Two proposed lower bounds for three attracting masses, 2, 3 and 9

In the 3D continuum (ħ = 1), three particles with masses 2, 3 and 9 have
H = p₁²/4 + p₂²/6 + p₃²/18 − 1/r₁₂ − 2/r₁₃ − 3/r₂₃.
E is the bottom of the spectrum at zero total momentum.
Test these claims.
(a) Replace each −g/r by its tangent in r², −3g/(2d) + gr²/(2d³), with g/d³ = 2mᵢmⱼ. All six modes then have frequency √28, so E ≥ 3√28 − 1.5·(12^(1/3) + 144^(1/3) + 486^(1/3)).
(b) Give the pairs 5/14, 11/14 and 6/7 of their own relative kinetic energy, which divides their ground states by those numbers: E ≥ −0.6/(5/14) − (36/11)/(11/14) − (81/8)/(6/7).

Final and intermediate bounds are rounded outwards (lower ones down, upper ones up) unless marked otherwise, with their coefficients rounded in the safe direction. Gaps come from the printed bounds.

1. A trial state. Any state's mean energy bounds E from above. Put r₁₂ = x + y, r₁₃ = x + z, r₂₃ = y + z, with volume r₁₂r₁₃r₂₃ dx dy dz. For the weight exp(−αx − βy − γz), let Π = αβγ. In units of 1/Π³, the overlap (the integral of 1) is 2(α + β + γ)(αβ + αγ + βγ) − 4Π, and the integral of 1/r₁₂ is 2α²β² + (α + β + γ)Π. By parts, ψ = e^(−F) has ⟨p²⟩ = ⟨∇²F⟩/2. Take ψ = exp(−r₁₂/2 − 3r₁₃/2 − 3r₂₃).
ψ² has (α, β, γ) = (4, 7, 9), Π = 252 and overlap 2·20·127 − 4·252 = 4072. 1/r₁₂ gives 2·28² + 5040 = 6608, 1/r₁₃ gives 2·36² + 5040 = 7632 and 1/r₂₃ gives 2·63² + 5040 = 12978.
Then p₁² gives (1/2)·6608 + (3/2)·7632 = 14752, p₂² gives (1/2)·6608 + 3·12978 = 42238 and p₃² gives (3/2)·7632 + 3·12978 = 50382. The kinetic energy is (1/4)·14752 + (1/6)·42238 + (1/18)·50382 = 40580/3 and the net attraction is 6608 + 2·7632 + 3·12978 = 60806.
Multiplying the exponents by λ gives ⟨H⟩ ≤ 3.3219λ² − 14.932λ. At λ ≈ 2.248, E ≤ −14.932²/(4·3.3219) ≤ −16.77.

2. A bound that holds. Each of these momenta is conjugate to its pair's separation, and is squared using p₁ + p₂ + p₃ = 0:
k₁₂ = 3p₁/4 − p₂/4, k₁₂² = 3p₁²/4 + p₂²/4 − 3p₃²/16
k₁₃ = 0.9p₁ − p₃/10, k₁₃² = 0.9p₁² − 0.09p₂² + p₃²/10
k₂₃ = 3p₂/4 − p₃/4, k₂₃² = −3p₁²/16 + 3p₂²/4 + p₃²/4
The kinetic energy is at least 0.11k₁₂² + 0.229k₁₃² + 0.213k₂₃², term by term:
p₁²: (3/4)·0.11 + 0.9·0.229 − (3/16)·0.213 ≤ 1/4
p₂²: (1/4)·0.11 − 0.09·0.229 + (3/4)·0.213 ≤ 1/6
p₃²: −(3/16)·0.11 + 0.1·0.229 + (1/4)·0.213 ≤ 1/18
As ak² − g/r ≥ −g²/(4a), E ≥ −(1/0.11 + 4/0.229 + 9/0.213)/4 ≥ −17.21.

3. The claims.
(a) comes to −7.22 (rounded down), and is false: the trial state lies at least 9.55 below it. −1/r is concave in r², so its tangents lie above it, and the number is an upper bound.
(b) comes to −17.66 (rounded down), and is sound. At zero total momentum the pairs' kinetic energies add up to the total with the weights (mᵢ + mⱼ)/14, which are 5/14, 11/14 and 6/7.

Result: −17.21 ≤ E ≤ −16.77. Relative to the trial state's total binding, 16.77, the gaps are 2.6% (shared kinetic energy) and 5.3% (claim (b)).